Closed-form bounds for a C₂₄H₁₆ hydrocarbon with five hexagons in the Hubbard model

The molecule is C₂₄H₁₆, with the SMILES C(C1=CC=CC=C1)=C1C=CC2=C3C(=CC4=CC=CC=C42)C=CC=C13. Its 24 carbons, numbered in that order, have one π orbital each, and the 28 bonds are 1–2–…–7, 8–9–…–20, 21–22–23–24, 1–8, 2–7, 8–24, 11–20, 12–24, 13–21 and 15–20. The Hamiltonian is H = −t Σ hᵢⱼ + U Σ nᵢ↑nᵢ↓, where hᵢⱼ = Σσ (c†ᵢσ cⱼσ + h.c.) hops along a bond. Here t = 1 and U = 1, so energies are in units of t.

We bracket E₀, the lowest energy of this finite lattice model with 24 π electrons, from the bond graph and its spectrum. Working figures are rounded, while bounds come from interval arithmetic.

Bounds are rounded outwards (lower ones down, upper ones up), and working figures to the nearest. Gaps and percentages come from the printed bounds.

The graph is bipartite, with the 12 atoms 1, 3, 5, 7, 9, 11, 13, 15, 17, 19, 22 and 24 on one sublattice and 12 on the other, so by Lieb's theorem the ground state has spin 0. Its adjacency matrix A has no zero eigenvalues, and the eigenvalues are ±x, where y = x² solves y¹² − 28y¹¹ + 338y¹⁰ − … + 64 = 0. So x = 2.5457, 2.2004, 2.0506, 1.7977, 1.5585, 1.3627, 1.1454, 1 (three times), 0.7750 and 0.2055. Dropping the repulsion gives E₀ ≥ −2Σx ≥ −33.284.

Langer and Mattis's bound splits H − 6 by spin, into two copies of Tσ + 0.25Σsᵢ(nᵢσ − ½), where Tσ is one spin's hopping and sᵢ = 2nᵢ,−σ − 1 = ±1 is conserved. With s the diagonal matrix of those signs, each is at least −½tr√(A² + 0.0625 − 0.25(As + sA)). Changing sign on one sublattice reverses only the last term, so by concavity it can be dropped:
E₀ ≥ 6 − tr√(A² + 0.0625) ≈ 6 − 2(2.5579 + 2.2146 + 2.0658 + 1.8150 + 1.5784 + 1.3854 + 1.1724 + 3×1.0308 + 0.8143 + 0.3236) = −28.0396, and the certified bound is E₀ ≥ −28.040.

Counting closed walks avoids the eigenvalues. From tr A² = 56, Jensen's inequality gives E₀ ≥ 6 − 24√(7/3 + 0.0625) ≥ −31.149. The graph has 28 bonds, 40 two-bond paths, 58 three-bond paths, eight three-armed stars and five 6-cycles, so tr A⁴ = 2×28 + 4×40 = 216 and tr A⁶ = 2×28 + 12×40 + 6×58 + 12×8 + 12×5 = 1040. The Gauss rule with these moments of y = x² has nodes at the roots of 32y² − 201y + 181, 1.0895 and 5.1918, with weights 16.7229 and 7.2771. It can only overestimate √(y + 0.0625), whose fourth derivative is negative, so E₀ ≥ −28.630, which recovers 81% of the 3.109 that Jensen lost.

From above, the free determinant has double occupancy 1/4 on each atom, so E₀ ≤ 6 − 2Σx ≤ −27.283.

The free determinant Φ can also be mixed with Σ(nᵢ↑ − ½)(nᵢ↓ − ½)Φ. Φ's bond orders pᵢⱼ = (sign A)ᵢⱼ run from 0.428 on 8–24 to 0.766 on 9–10. Before rounding, they have Σp⁴ = 4.039 over all pairs and Σp³ = 6.241 over bonds. By Wick's theorem the new state has norm² v = (24 + 2×4.039)/16 = 2.005, and lies (33.283 + 2×6.241)/(4v) = 5.706 above Φ. This two-state mixture has about −27.283 + 2.853 − √(2.853² + v), and gives E₀ ≤ −27.615.

With the two-state mixture, −28.040 ≤ E₀ ≤ −27.615, a gap of 1.5% of that state's binding energy from separate atoms. Redoing the closed-form constructions at other U gives:

U | E₀ ≥ | ≤ free determinant | ≤ two-state mixture | gap to the best of these
0.25 | −31.835 | −31.783 | −31.805 | 0.094%
0.5 | −30.485 | −30.283 | −30.369 | 0.38%
2 | −23.966 | −21.283 | −22.449 | 6.8%
3 | −20.741 | −15.283 | −17.546 | 18%
4 | −18.164 | −9.283 | −12.771 | 42%